Local energies for a lattice exciton on a sawtooth ring of three triangles

The bonds ⟨ij⟩ are 1–2, 1–3, 1–5, 1–6, 2–3, 3–4, 3–5, 4–5, 5–6. An electron hops with amplitude −t and a hole with −t′. They have energy U on the same site and V on bonded sites. Enclose the lowest eigenvalue E₀ for
  (a) t = 1; t′ = 1; U = −4; V = −2
  (b) t = 3 on 1–3, 1–5, 3–5 and 2 elsewhere; t′ = 3 on 1–3, 1–5, 3–5 and 2 elsewhere; U = −3; V = −1
  (c) t = 3; t′ = 3; U = −6; V = −2

Bounds are rounded outwards (lower ones down, upper ones up). Percentages come from the rounded numbers as printed.

(a) Let ψ depend on the particles' sites, in the order named. No off-diagonal element is positive, so by Perron–Frobenius some ground state is nonnegative and has every symmetry. Up to the site permutations (1 3 5)(2 4 6) and (1 3)(4 6), the amplitudes (with their weights) are ψ₁ on [1,1] (3), ψ₂ on [1,2] (6), ψ₃ on [1,3] (6), ψ₄ on [1,4] (3), ψ₅ on [2,1] (6), ψ₆ on [2,2] (3), ψ₇ on [2,4] (6), ψ₈ on [2,5] (3). The weight w counts the configurations that share an amplitude. H is symmetric for the squared norm Σ wψ², and ⟨H⟩ = Σ wψ(Hψ)/Σ wψ². On the amplitudes, H acts as
  (Hψ)₁ = −4ψ₁ − 2ψ₂ − 4ψ₃ − 2ψ₅
  (Hψ)₂ = −ψ₁ − 3ψ₂ − ψ₃ − ψ₄ − ψ₆ − ψ₇
  (Hψ)₃ = −2ψ₁ − ψ₂ − 4ψ₃ − ψ₄ − ψ₅ − ψ₈
  (Hψ)₄ = −2ψ₂ − 2ψ₃ − 2ψ₇
  (Hψ)₅ = −ψ₁ − ψ₃ − 3ψ₅ − ψ₆ − ψ₇ − ψ₈
  (Hψ)₆ = −2ψ₂ − 2ψ₅ − 4ψ₆
  (Hψ)₇ = −ψ₂ − ψ₄ − ψ₅ − ψ₈
  (Hψ)₈ = −2ψ₃ − 2ψ₅ − 2ψ₇
The row sums are −12, −8, −10, −6, −8, −8, −4, −6, so E₀ ≥ −12 (Gershgorin).

For any positive ψ, the lowest level is a weighted average of the entry-by-entry ratios Hψ/ψ, as the overlap of ψ with that nonnegative ground state shows. So the least ratio is a lower bound (Barta), while ⟨H⟩ is an upper bound. ψ = (4, 2, 3, 2, 2, 2, 1, 2) gives Hψ = (−36, −18, −28, −12, −18, −16, −8, −12), with ratios of about −9, −9, −9.33, −6, −9, −8, −8, −6. The least gives E₀ ≥ −28/3 ≥ −9.3334, and ⟨H⟩ = (−432 − 216 − 504 − 72 − 216 − 96 − 48 − 72)/(48 + 24 + 54 + 12 + 24 + 12 + 6 + 12) = −69/8 = −8.625.

ψ = (15, 7, 11, 5, 7, 6, 3, 5) gives Hψ = (−132, −61, −98, −42, −61, −52, −24, −42), with ratios of about −8.8, −8.71, −8.91, −8.4, −8.71, −8.67, −8, −8.4. The least gives E₀ ≥ −98/11 ≥ −8.9091, and ⟨H⟩ = (−5940 − 2562 − 6468 − 630 − 2562 − 936 − 432 − 630)/(675 + 294 + 726 + 75 + 294 + 108 + 54 + 75) = −6720/767 ≤ −8.7614.

Hence −8.9091 ≤ E₀ ≤ −8.7614, a gap of 3.1% of the trial energy's depth below the best unsymmetrized configuration (at −4). Numerically (uncertified) E₀ ≈ −8.7664, so the lower bound has 97% of the slack.

(b) Now
  (Hψ)₁ = −3ψ₁ − 4ψ₂ − 12ψ₃ − 4ψ₅
  (Hψ)₂ = −2ψ₁ − 4ψ₂ − 2ψ₃ − 3ψ₄ − 2ψ₆ − 2ψ₇
  (Hψ)₃ = −6ψ₁ − 2ψ₂ − 7ψ₃ − 2ψ₄ − 2ψ₅ − 2ψ₈
  (Hψ)₄ = −6ψ₂ − 4ψ₃ − 4ψ₇
  (Hψ)₅ = −2ψ₁ − 2ψ₃ − 4ψ₅ − 2ψ₆ − 2ψ₇ − 3ψ₈
  (Hψ)₆ = −4ψ₂ − 4ψ₅ − 3ψ₆
  (Hψ)₇ = −2ψ₂ − 2ψ₄ − 2ψ₅ − 2ψ₈
  (Hψ)₈ = −4ψ₃ − 6ψ₅ − 4ψ₇
The row sums are −23, −15, −21, −14, −15, −11, −8, −14, so E₀ ≥ −23.

ψ = (2, 1, 2, 1, 1, 1, 1, 1) gives Hψ = (−38, −19, −34, −18, −19, −11, −8, −18), with ratios −19, −19, −17, −18, −19, −11, −8, −18. The least gives E₀ ≥ −19, and ⟨H⟩ = (−228 − 114 − 408 − 54 − 114 − 33 − 48 − 54)/(12 + 6 + 24 + 3 + 6 + 3 + 6 + 3) = −117/7 ≤ −16.7142.

ψ = (20, 9, 18, 9, 9, 5, 5, 9) gives Hψ = (−348, −159, −318, −146, −159, −87, −72, −146), with ratios of about −17.4, −17.67, −17.67, −16.22, −17.67, −17.4, −14.4, −16.22. The least gives E₀ ≥ −53/3 ≥ −17.6667, and ⟨H⟩ = (−20880 − 8586 − 34344 − 3942 − 8586 − 1305 − 2160 − 3942)/(1200 + 486 + 1944 + 243 + 486 + 75 + 150 + 243) ≤ −17.3492.

Hence −17.6667 ≤ E₀ ≤ −17.3492, a gap of 2.2% of the trial energy's depth below the best unsymmetrized configuration (at −3). Numerically E₀ ≈ −17.3807, so the lower bound has 90% of the slack.

(c) Now
  (Hψ)₁ = −6ψ₁ − 6ψ₂ − 12ψ₃ − 6ψ₅
  (Hψ)₂ = −3ψ₁ − 5ψ₂ − 3ψ₃ − 3ψ₄ − 3ψ₆ − 3ψ₇
  (Hψ)₃ = −6ψ₁ − 3ψ₂ − 8ψ₃ − 3ψ₄ − 3ψ₅ − 3ψ₈
  (Hψ)₄ = −6ψ₂ − 6ψ₃ − 6ψ₇
  (Hψ)₅ = −3ψ₁ − 3ψ₃ − 5ψ₅ − 3ψ₆ − 3ψ₇ − 3ψ₈
  (Hψ)₆ = −6ψ₂ − 6ψ₅ − 6ψ₆
  (Hψ)₇ = −3ψ₂ − 3ψ₄ − 3ψ₅ − 3ψ₈
  (Hψ)₈ = −6ψ₃ − 6ψ₅ − 6ψ₇
The row sums are −30, −20, −26, −18, −20, −18, −12, −18, so E₀ ≥ −30.

ψ = (4, 2, 3, 2, 2, 2, 1, 2) gives Hψ = (−84, −46, −72, −36, −46, −36, −24, −36), with ratios −21, −23, −24, −18, −23, −18, −24, −18. The least gives E₀ ≥ −24, and ⟨H⟩ = (−1008 − 552 − 1296 − 216 − 552 − 216 − 144 − 216)/(48 + 24 + 54 + 12 + 24 + 12 + 6 + 12) = −175/8 = −21.875.

ψ = (19, 10, 16, 9, 10, 8, 6, 9) gives Hψ = (−426, −224, −356, −192, −224, −168, −114, −192), with ratios of about −22.42, −22.4, −22.25, −21.33, −22.4, −21, −19, −21.33. The least gives E₀ ≥ −426/19 ≥ −22.4211, and ⟨H⟩ = (−24282 − 13440 − 34176 − 5184 − 13440 − 4032 − 4104 − 5184)/(1083 + 600 + 1536 + 243 + 600 + 192 + 216 + 243) ≤ −22.0330.

Hence −22.4211 ≤ E₀ ≤ −22.0330, a gap of 2.4% of the trial energy's depth below the best unsymmetrized configuration (at −6). Numerically E₀ ≈ −22.0664, so the lower bound has 91% of the slack.